Enclosing the natural occupation numbers of FCO

FCO lies in the yz plane, with z pointing from C to O and F on the +y side. It has F–C = 1.32 Å, C–O = 1.17 Å and ∠FCO = 128°. Ĥ is the Coulomb Hamiltonian of 15 electrons (8 more are frozen) in 10 orbitals: 5a′² 6a′² 7a′² 1a″² 8a′² 9a′² 2a″² 10a′¹ of Hartree–Fock (ROHF) in cc-pVDZ, and the lowest 2 of the 3 virtual combinations closest to the STO-3G space. Its rounded integrals define a finite-basis problem, not the continuum one. Energies are in mEh, with totals counted from E(ROHF) = −212.121 Eh. The spin-averaged Fock levels are 5a′ −1472 (65% on O), 6a′ −888 (67% on F), 7a′ −761 (72% on F), 1a″ −753 (79% on F), 8a′ −733 (70% on O), 9a′ −588 (71% on O), 2a″ −578 (66% on O), 10a′ −200 (74% on C), 3a″ 223 (66% on C) and 11a′ 529 (63% on C). Percentages are uncertified weights of orbitals on atoms and, below, of vectors in excitations i → a of the ROHF determinant (only the largest are listed).

ψ is the lowest of 1666 ²A′ states (in Cs), and n₁ ≥ … ≥ n₁₀ are the eigenvalues of its spin-summed one-electron density matrix. Given sharp floors L under its energy and β under the next level, bound them from the energies E and occupations of trial states φ: configuration interaction truncated by excitation rank. Bounds are rounded outwards. Widths are taken from the printed bounds; other table entries, intermediate steps and diagnostics use unrounded values.

As an exception, sums of occupations come from their rounded bounds. The margin (±) from Weyl's inequality is rounded up.

The second ²A′ level (82% 9a′ → 10a′), rounded down, is β = 163. A verified Cholesky factorization of Ĥ − β plus a rank-one term proves that only ψ lies below it (this step needs the whole matrix, and is not timed below). A converged Temple bound gives L ≈ −74.596. By Eckart, the angle between φ and ψ has sin²θ ≤ (E − L)/(β − L). Half of any orbital's occupation is a probability, sin²α, and no measurement separates two states by more than their angle, so α moves by at most θ. By min–max this holds for each n_k.

CISD lies 5.2781 above L, so θ ≤ arcsin √(5.2781/237.596) ≈ 0.1497. Its n₉ = 0.0566 has α = 0.1691, so ψ's lies between 2 sin²(0.1691 − θ) and 2 sin²(0.1691 + θ), in [0.0007, 0.1964]. Its n₇ = 1.9522 has α = 1.4156, so ψ's lies between 2 sin²(1.4156 − θ) and 2 sin²(1.4156 + θ), in [1.819, 2]. Weyl's inequality with the trace distance gives only n₉ = 0.0566 ± 0.299, which does not even prove it positive. The last column divides by the uncertified true n₉ = 0.0679.
φ | dimension | ms to find φ | E − L | θ ≤ | true θ (uncertified) | n₇ of φ | of ψ | n₉ of φ | of ψ | width/n₉
ROHF | 1 | <0.1 | 74.6 | 0.595 | 0.25 | 2 | [1.372, 2] | 0 | [0, 0.628] | 9.2
CIS | 21 | 0.4 | 72.0 | 0.583 | 0.24 | 1.9966 | [1.317, 2] | 0.0034 | [0, 0.683] | 10
CISD | 192 | 3 | 5.28 | 0.150 | 0.053 | 1.9522 | [1.819, 2] | 0.0566 | [0.0007, 0.1964] | 2.9
CISDT | 744 | 69 | 0.915 | 0.0622 | 0.018 | 1.9448 | [1.896, 1.979] | 0.0660 | [0.028, 0.118] | 1.3
CISDTQ | 1416 | 400 | 0.0393 | 0.0129 | 0.0032 | 1.9433 | [1.934, 1.952] | 0.0678 | [0.058, 0.078] | 0.29

With CISDTQ's θ ≤ 0.0129:
occupation | φ's natural orbital | in φ | α | in ψ
n₁ | 86% 5a′ | 1.9994 | 1.5536 | [1.9981, 2]
n₂ | 91% 7a′ | 1.9974 | 1.5346 | [1.9951, 1.9990]
n₃ | 66% 8a′ | 1.9946 | 1.5189 | [1.9916, 1.9970]
n₄ | 91% 1a″ | 1.9930 | 1.5115 | [1.9895, 1.9957]
n₅ | 85% 6a′ | 1.9859 | 1.4867 | [1.9812, 1.9899]
n₆ | 84% 9a′ | 1.9770 | 1.4633 | [1.971, 1.983]
n₇ | 91% 2a″ | 1.9433 | 1.4017 | [1.934, 1.952]
n₈ | 100% 10a′ | 1.0148 | 0.7928 | [0.989, 1.041]
n₉ | 100% 3a″ | 0.0678 | 0.1852 | [0.058, 0.078]
n₁₀ | 100% 11a′ | 0.0268 | 0.1161 | [0.021, 0.034]

The weak occupations, from n₉ on, add up to [0.079, 0.112], while 15 less the others gives [0.04, 0.16]. Between 0.02 and 1.98, a common rule for choosing active orbitals, lie n₇ to n₁₀, and n₆ remains undecided. Lowering L by 0.1 would widen n₉ to [0.051, 0.087], by 1 to [0.028, 0.124] and by 10 to [0, 0.287].

Varying F–C, with new orbitals, CISDTQ gives:
F–C | E − L | β − L | θ ≤ | n₇ of φ | of ψ | n₉ of φ | of ψ
1.10 Å | 0.0387 | 243 | 0.0127 | 1.9535 (2a″) | [1.945, 1.961] | 0.0555 (3a″) | [0.047, 0.065]
1.32 Å | 0.0393 | 238 | 0.0129 | 1.9433 (2a″) | [1.934, 1.952] | 0.0678 (3a″) | [0.058, 0.078]
1.50 Å | 0.0647 | 210 | 0.0176 | 1.9400 (2a″) | [1.927, 1.952] | 0.0727 (3a″) | [0.060, 0.087]
1.80 Å | 0.0531 | 70 | 0.0275 | 1.9452 (2a″) | [1.925, 1.962] | 0.0798 (11a′) | [0.059, 0.103]
2.10 Å | 0.0173 | 23 | 0.0272 | 1.9506 (2a″) | [1.932, 1.967] | 0.0659 (11a′) | [0.047, 0.087]